Diffusion coefficient of an exclusion process with longer or concerted jumps

Each site of an infinite chain is empty (0) or holds a particle (1). Strings of adjacent sites change at these rates:
0100 ⇌ 0010: 1 both ways
1101 ⇌ 1011: 4 both ways
1010 ⇌ 0101: 1 both ways
In equilibrium the sites are independent, and 0, 1 have probabilities 2/3, 1/3. Particles are conserved, so there is no gap: if nothing else is conserved, hydrodynamics predicts that a wave of small wave number k relaxes at the rate Dk². Bound the Green–Kubo coefficient D.

Bounds are rounded outwards (lower ones down, upper ones up). Percentages come from the printed bounds, and the one after “at least” is rounded down.

The density is 1/3, and the particle number's variance per site is χ = 2/9. By the Varadhan–Spohn formula, Dχ is the infimum of ΣPc(d + δG)². The sum is over the forward moves, of probability P, rate c and particle displacement d, and δG is the change in any weighted count G of local patterns. G = 0 gives Dχ ≤ (8/81) + (2/81)(4) + (4/81)(4) = 32/81, so D ≤ 16/9.

Upper bounds. Let N count a pattern, with * for any site. Scaling one count optimally removes b²/A, where b = ΣPc·d·δG and A = ΣPc·δG². For G = N(1*11) − N(11*1), the flux Pc splits by (d, δG) as (1, 0): 712/6561, (1, 1): 448/6561, (1, 2): 136/6561, (2, 0): 196/6561, (2, 1): 112/6561, (2, 2): 16/6561. The distinct gains from a pattern of up to 4 sites that contains no 0, alone or less its mirror image:
G | b | A | D ≤
N(1*11) | 56/729 | 64/729 | 1.476
N(1*11) − N(11*1) | 112/729 | 1168/6561 | 1.182

Lower bounds. Take other reversible rates a, of either sign, on the same moves, such that forward minus backward rates in a window equal h(window less its last site) − h(window less its first). Then ΣPa·δG = 0 for every G, and Cauchy–Schwarz gives Dχ ≥ (ΣPad)²/Σ(Pa²/c).
With each rule padded to 4 sites, take a = 1 for 0100→0010, −3 for 1101→1011, 2 for 1010→0101. Then h = [*1*] − [*11] + 3[1*1] − [11*] − 2[111], where brackets test a pattern. So Dχ ≥ (2/9)²/(19/54), and D ≥ 12/19.
With each rule padded to 6 sites, take a = 4 for 001000→000100, 4 for 001001→000101, 4 for 101000→100100, 4 for 101001→100101, −11 for 011010→010110, −11 for 011011→010111, −11 for 111010→110110, −11 for 111011→110111, 10 for 010100→001010, 7 for 010101→001011, 7 for 110100→101010, 4 for 110101→101011. Then h = 4[**1**] − 4[**11*] + 14[*1*1*] − 3[*1*11] − 4[*11**] − 10[*111*] + 3[*1111] + 3[1*1*1] − 3[1*111] − 3[11*1*] + 3[11*11] − 3[111*1] + 3[1111*]. So Dχ ≥ (74/81)²/(307/54), and D ≥ 0.6606.

Optimizing over all patterns, or all such rates, within a window:
sites | independent choices of a | D ≥ | D ≤ | seconds
2 | – | – | 1.778 | <0.01
3 | – | – | 1.778 | <0.01
4 | 2 | 0.6315 | 1.182 | <0.01
5 | – | – | 1.064 | 0.02
6 | 3 | 0.6609 | 1.012 | 0.06
7 | – | – | 0.9755 | 0.2
8 | 7 | 0.7259 | 0.9505 | 1
10 | 21 | 0.7664 | – | 1

So 0.7664 ≤ D ≤ 0.9505, a width of 19% of the upper bound. The uncorrelated estimate G = 0 is too high by at least 87%. With the same rates at other densities (a on 8 sites, G on 7):
density | bound from G = 0 | D ≥ | D ≤
1/19 | 1.109 | 1.078 | 1.080
1/7 | 1.307 | 1.091 | 1.115
3/5 | 2.560 | 0.4814 | 1.335
9/11 | 3.306 | 2.403 | 2.773